Frustrating spins 1/2 on a polyhedron of 10 triangles and 3 quadrilaterals

All 10 sites have spin s = 1/2. H = Σ J Sᵢ·Sⱼ over 21 bonds:
J = 1 on 1–2, 1–3, 1–4, 2–8, 3–7, 4–5, 5–6, 5–9, 6–7, 7–10, 8–9, 8–10
J = x on 2–3, 2–4, 3–4, 5–7, 5–8, 6–9, 6–10, 7–8, 9–10
As x rises from 0, bound the first point x* at which the ground state's total spin changes.

Bounds are rounded outwards (lower ones down, upper ones up), and the intercepts and slopes of the states' lines are rounded up. Percentages come from the printed bounds.

Write H = A + xB. For x ≤ 0, Lieb–Mattis applies to the sublattices {1,5,7,8} and {2,3,4,6,9,10}, of spins 4×1/2 = 2 and 6×1/2 = 3, so S = 1. Let E be the lowest energy with S = 1, and F that of the other 5 sectors. Certified diagonalization (<0.1 s) gives, at x = 0:
S | multiplets | energy ≥ | slope ⟨B⟩ ≤
0 | 42 | −3.883 | 0.186
1 | 90 | −4.726 | 1.806
2 | 75 | −3.591 | 1.762
3 | 35 | −1.733 | 2.076
4 | 9 | 0.499 | 2.251
The one sector left out has energy ≥ 2.999.

Split B into solvable pieces, with S(…) summing spins:
  0.5 S(2,3,4)² ≥ 0.5×(1/2)×(3/2) = 0.375
  0.5 S(5,7,8)² ≥ 0.5×(1/2)×(3/2) = 0.375
  0.5 S(6,9,10)² ≥ 0.5×(1/2)×(3/2) = 0.375
Subtract the squares' s(s+1) terms, 4.5×0.75 = 3.375. So B ≥ 0.375 + 0.375 + 0.375 − 3.375 = −2.25. By Weyl, F ≥ −3.883 − 2.25x while E's state at x = 0 gives E ≤ −4.725 + 1.806x, so x* ≥ 0.842/4.056 ≥ 0.207.

E and F are concave, so they lie above their chords and below their states' lines ⟨A⟩ + x⟨B⟩. The spin holds while one of E's lines is under F's chords, and has changed once one of F's lines is under E's chords. A coarse scan first finds the spin changed at x = 0.5, so start there.
x = 0.5: E ≥ −3.995 with line −4.451 + 0.914x, and F ≥ −4.129 (S = 0) with line −3.526 − 1.203x.
  −4.451 + 0.914x minus F's chord is −0.568 at 0 and 0.135 at 0.5, so x* ≥ 0.5×0.568/0.703 ≥ 0.403.
  −3.526 − 1.203x minus E's chord is 1.2 at 0 and −0.1325 at 0.5, so x* ≤ 0.5×1.2/1.3325 ≤ 0.451.
x = 0.43: E ≥ −4.067 with line −4.55 + 1.127x, and F ≥ −4.051 (S = 0) with line −3.61 − 1.022x.
  [0, 0.43] is safe: at worst, at 0.43, −4.065 < −4.051.
  −4.55 + 1.127x minus F's chord is −0.01439 at 0.43 and 0.1425 at 0.5, so x* ≥ 0.43 + 0.07×0.01439/0.15689 ≥ 0.4364.
  −3.61 − 1.022x minus E's chord is 0.01754 at 0.43 and −0.126 at 0.5, so x* ≤ 0.43 + 0.07×0.01754/0.14354 ≤ 0.4386.
x = 0.44: E ≥ −4.0553 with line −4.5384 + 1.0984x, and F ≥ −4.0609 (S = 0) with line −3.5989 − 1.0497x.
  −4.5384 + 1.0984x minus F's chord is −0.015088 at 0.43 and 0.005796 at 0.44, so x* ≥ 0.43 + 0.01×0.015088/0.020884 ≥ 0.4372.
  −3.5989 − 1.0497x minus E's chord is 0.016729 at 0.43 and −0.005468 at 0.44, so x* ≤ 0.43 + 0.01×0.016729/0.022197 ≤ 0.4376.

So 0.4372 ≤ x* ≤ 0.4376. The width is 0.091% of the lower end, and Weyl's bound reached 47% of that end. To first order in x, S = 0 would cross at (−3.883 + 4.726)/(1.806 − 0.186) ≈ 0.520. Classical spins start to cant near 0.333. Further diagonalization finds a ground state with S = 0 at x = 0.439, 0.5, 1, 1.5, 2, 3, 5 and 10.